Five protons in the 0h9/2 shell with an attraction in J = 8 pairs alone: bounds on the lowest I = 9/2 level

Five protons occupy one j = 9/2 orbit, a finite basis of 10 states. In MeV,
H = −n₈,
where n_J counts the pairs of angular momentum J = 0, 2, …, 8. The lowest level thus has as many J = 8 pairs as its quantum numbers permit. Bound E, the lowest of the three levels with total spin I = 9/2.

After allowing for any numerical error, bounds are rounded outwards (lower ones down, upper ones up). Gaps and percentages come from the printed numbers.

⟨H⟩ depends only on the mean n_J ≥ 0, so minimizing it under any conditions that every state obeys bounds E from below. There are 5·4/2 = 10 pairs, so E ≥ 10·(−1) = −10. Written as a sum over pairs, I² fixes X = 6 n₂ + 20 n₄ + 42 n₆ + 72 n₈ at I(I + 1) + 5·3·j(j + 1) = 99/4 + 1485/4 = 396. These sum rules give −5.50, at n₀ = 9/2 and n₈ = 11/2.

The square of the rank-k multipole operator (k = 2, …, 9) can't be negative. Recoupled into pairs, it is G_k = 5 + 2 Σ R_k(J) n_J ≥ 0, with R_k(J) = −10{9/2 9/2 J; 9/2 9/2 k} (a 6j symbol). With v particles unpaired (the seniority), the quasi-spin Casimir gives n₀ = (5 − v)(7 − v)/20. The levels divide into 1 with v = 1, 1 with v = 3 and 1 with v = 5, so n₀ ≤ 6/5.

Of these 9 inequalities the minimum violates five. Each step imposes the violated one that raises the bound most. Only the closest runners-up are named, and bounds come from the unrounded minima.
1. G₃ = 5 − (858 n₀ + 299 n₂ − 347 n₄ − 160 n₆ + 420 n₈)/429 is −9.38 there. Imposing G₃ ≥ 0 gives E ≥ −4.63, at n₂ ≈ 3.195, n₄ ≈ 2.175 and n₈ ≈ 4.630. In its place, G₉ (which was −4.0) would give −4.97, n₀ ≤ 6/5 would give −5.20 and G₅ (which was −6.6) would give −5.28.
2. G₄ = 5 + (2574 n₀ + 39 n₂ − 1051 n₄ + 984 n₆ − 1116 n₈)/1287 is −0.694 there. Imposing G₄ ≥ 0 gives E ≥ −4.59, at n₀ ≈ 0.5214, n₂ ≈ 2.278, n₄ ≈ 2.618 and n₈ ≈ 4.583.
Now all 9 hold. The linear program's multipliers give a certificate, in which no term after the first is negative in this sector. Using Σ n_J = 10,
H = −1352/295 + (202/767) n₆ + (193/1180) G₃ + (79/1180) G₄ − (791/58410) (X − 396) ≥ −1352/295.
Leaving out one group at a time, the linear program falls to −5.20 without the odd-rank G_k and to −4.63 without the even-rank G_k, and can spare seniority.

Trial states in this sector bound E from above. The one of seniority 1, with n_J ≈ 1.20, 1.00, 1.80, 2.60, 3.40, gives E ≤ −3.39. One of greatest G₂, with n_J ≈ 1.12, 0.85, 2.52, 1.87, 3.64, gives E ≤ −3.63. The best I = 9/2 vector in 14 determinants (20 ms), with n_J ≈ 0.99, 0.77, 2.96, 1.60, 3.68, gives E ≤ −3.67. The best vector's excess of 0.92 MeV over −4.59 comes from the certificate's terms (multiplier times value in the unrounded state), led by (202/767)·1.60 for n₆ (46%), (193/1180)·1.88 for G₃ (33%) and (79/1180)·2.62 for G₄ (19%). The other 2% is rounding.

For O of the form a†a†a† (T1) or a†a†a (T2), the three-body terms of O†O + OO† ≥ 0 cancel, which leaves 22 matrix conditions on the n_J, of size ≤ 5. Step 2 violates ten, above all T2 at rank 3/2. That one implies 101 n₀ + 18 n₂ + 17 n₄ + 232 n₆ − 123 n₈ ≥ 0, where step 2 has −426, and this cut alone gives −4.02. With all 22, a minimum (uncertified) has n_J ≈ 1.20, 0.94, 2.45, 1.61, 3.80.
conditions | E ≥ | gap | time
sum rules | −5.50 | 183% | <1 ms
linear program | −4.59 | 92% | <1 ms
+ T1 | −3.84 | 17% | 10 ms
+ T2 | −3.81 | 14% | 30 ms
Gaps to the upper bound are shares of the 1 MeV spread of the pair energies. So −3.81 ≤ E ≤ −3.67 MeV, with the lower bound from the T2 row, whose own certificate isn't printed.

Nearby spins have these numbers of levels, two lower bounds and upper bound.
I | levels | linear program | + T1, T2 | E ≤
1/2 | 1 | −4.21 | −3.16 | −2.47
3/2 | 1 | −4.29 | −3.37 | −1.64
5/2 | 2 | −4.37 | −3.48 | −3.32
7/2 | 2 | −4.46 | −3.60 | −3.49
9/2 | 3 | −4.59 | −3.81 | −3.67
11/2 | 2 | −4.69 | −3.95 | −3.54
13/2 | 2 | −4.83 | −4.11 | −4.01
15/2 | 2 | −5.00 | −4.28 | −3.93
A further trial vector, of unrestricted spin, puts the ground state at or below −5.41. Run on all 12 possible spins, listed or not, the linear program leaves I = 21/2 or 25/2 for it, the least bound among the rest being −5.32 at I = 19/2. Adding T1 and T2 proves that I = 25/2, the least bound among the rest being −5.32 at I = 19/2, where only the linear program was run.